Three different atoms in a one-dimensional trap

Atoms A, B and C of masses 3, 4 and 3 move on a continuous line, each in a harmonic trap with ħ = ω = 1. Pairs repel by gδ(x − x′), with g(AB) = 1, g(AC) = 5 and g(BC) = 5. E is the lowest level of even parity of the internal motion, without the centre of mass's ½.

Bounds are rounded outwards (lower ones down, upper ones up). Gaps come from the printed numbers.

In mass-scaled coordinates this is a plane oscillator, where a pair of reduced mass μ makes a δ line of strength γ = g√μ: 1√(12/7) = 1.3093 for AB, 5√(3/2) = 6.1237 for AC and 5√(12/7) = 6.5465 for BC. Each ordering fills a wedge of angle φ, with cos²φ = (12/7) × (3/2)/3² = 2/7 (57.688°) for BAC, cos²φ = (12/7) × (12/7)/4² = 9/49 (64.623°) for ABC and cos²φ = (3/2) × (12/7)/3² = 2/7 (57.688°) for ACB. Free levels are 1, 3, 3, 3, 5, 5, 5, 5, …, and hard cores on all three pairs give 1 + 180°/64.623° in ABC, so 1 ≤ E ≤ 3.786.

In the free state with (0, 0) quanta along and across AB, √π V = 1.3093 + 6.1237 + 6.5465 ≈ 13.980, so first order estimates 1 + 13.980/√π = 8.887, beyond even the hard-core value.

Weinstein weakens each line by letting it act on only n Hermite modes. With G their free resolvent, each negative eigenvalue of 1/γ + G(ε) is a level lifted above ε. Take ε = 2.34 and the mode exp(−x²/2), which leaves 1.84 for the motion across. On one line G = Γ(−0.67)/2Γ(−0.17) = 0.3034. Between lines √π G = Σⱼ C(2j, j) 4⁻ʲ cos²ʲφ/(2j + 1 − ε):
AB and AC: −1/1.34 + (1/7)/0.66 + (3/98)/2.66 + (5/686)/4.66 + (5/2744)/6.66 + …, so the whole series gives G = −0.2913
AB and BC: −1/1.34 + (9/98)/0.66 + (243/19208)/2.66 + 0.00194/4.66 + 0.000311/6.66 + …, so G = −0.3396
AC and BC: −1/1.34 + (1/7)/0.66 + (3/98)/2.66 + (5/686)/4.66 + (5/2744)/6.66 + …, so G = −0.2913.
On AB, AC and BC, 1/γ + G = [[0.7638 + 0.3034, −0.2913, −0.3396], [−0.2913, 0.1633 + 0.3034, −0.2913], [−0.3396, −0.2913, 0.1528 + 0.3034]], with eigenvalues −0.014, 0.751 and 1.25. Of one free level under 2.34, none can stay, so E ≥ 2.34. At 2.39, [[1.120, −0.266, −0.318], [−0.266, 0.519, −0.266], [−0.318, −0.266, 0.509]] lifts zero of one, too few.

Rayleigh–Ritz with polynomials in each wedge's polar coordinates gives upper bounds. Gaps are relative to the shift from 1, about 1.93.
n | trial functions | lower | upper | gap | time
1 | 7 | 2.34 | 3.15 | 42% | 0.13 s
2 | 19 | 2.895 | 2.935 | 2.1% | 0.15 s
4 | 61 | 2.9279 | 2.9329 | 0.26% | 0.18 s
8 | 127 | 2.9316 | 2.9328 | 0.062% | 0.24 s
16 | 271 | 2.93248 | 2.93279 | 0.016% | 0.45 s
32 | 433 | 2.932690 | 2.932782 | 0.0048% | 1.1 s
So 2.932690 ≤ E ≤ 2.932782. Eight modes give 2.336 without AB (whose trial ⟨V⟩ is 0.370), 2.197 without AC (whose trial ⟨V⟩ is 0.080) and 2.145 without BC (whose trial ⟨V⟩ is 0.096).

The same methods enclose the other low levels of this symmetry.
level | free | bounds (lower at n = 8) | all cores hard
second | 3 | [3.805190, 3.805213] | 1 + 180°/57.688° ≈ 4.120 in BAC
third | 3 | [3.868821, 3.868831] | 1 + 180°/57.688° ≈ 4.120 in ACB
fourth | 3 | [4.8261, 4.8301] | 3 + 180°/64.623° ≈ 5.785 in ABC
fifth | 5 | [5.688183, 5.688242] | 3 + 180°/57.688° ≈ 6.120 in BAC
sixth | 5 | [5.775058, 5.775111] | 3 + 180°/57.688° ≈ 6.120 in ACB

Scaling all couplings:
g(AB), g(AC), g(BC) | lower at n = 16 | upper
0.1, 0.5, 0.5 | 1.613804 | 1.613875
0.5, 2.5, 2.5 | 2.53825 | 2.53864
2, 10, 10 | 3.28208 | 3.28224
10, 50, 50 | 3.694105 | 3.694118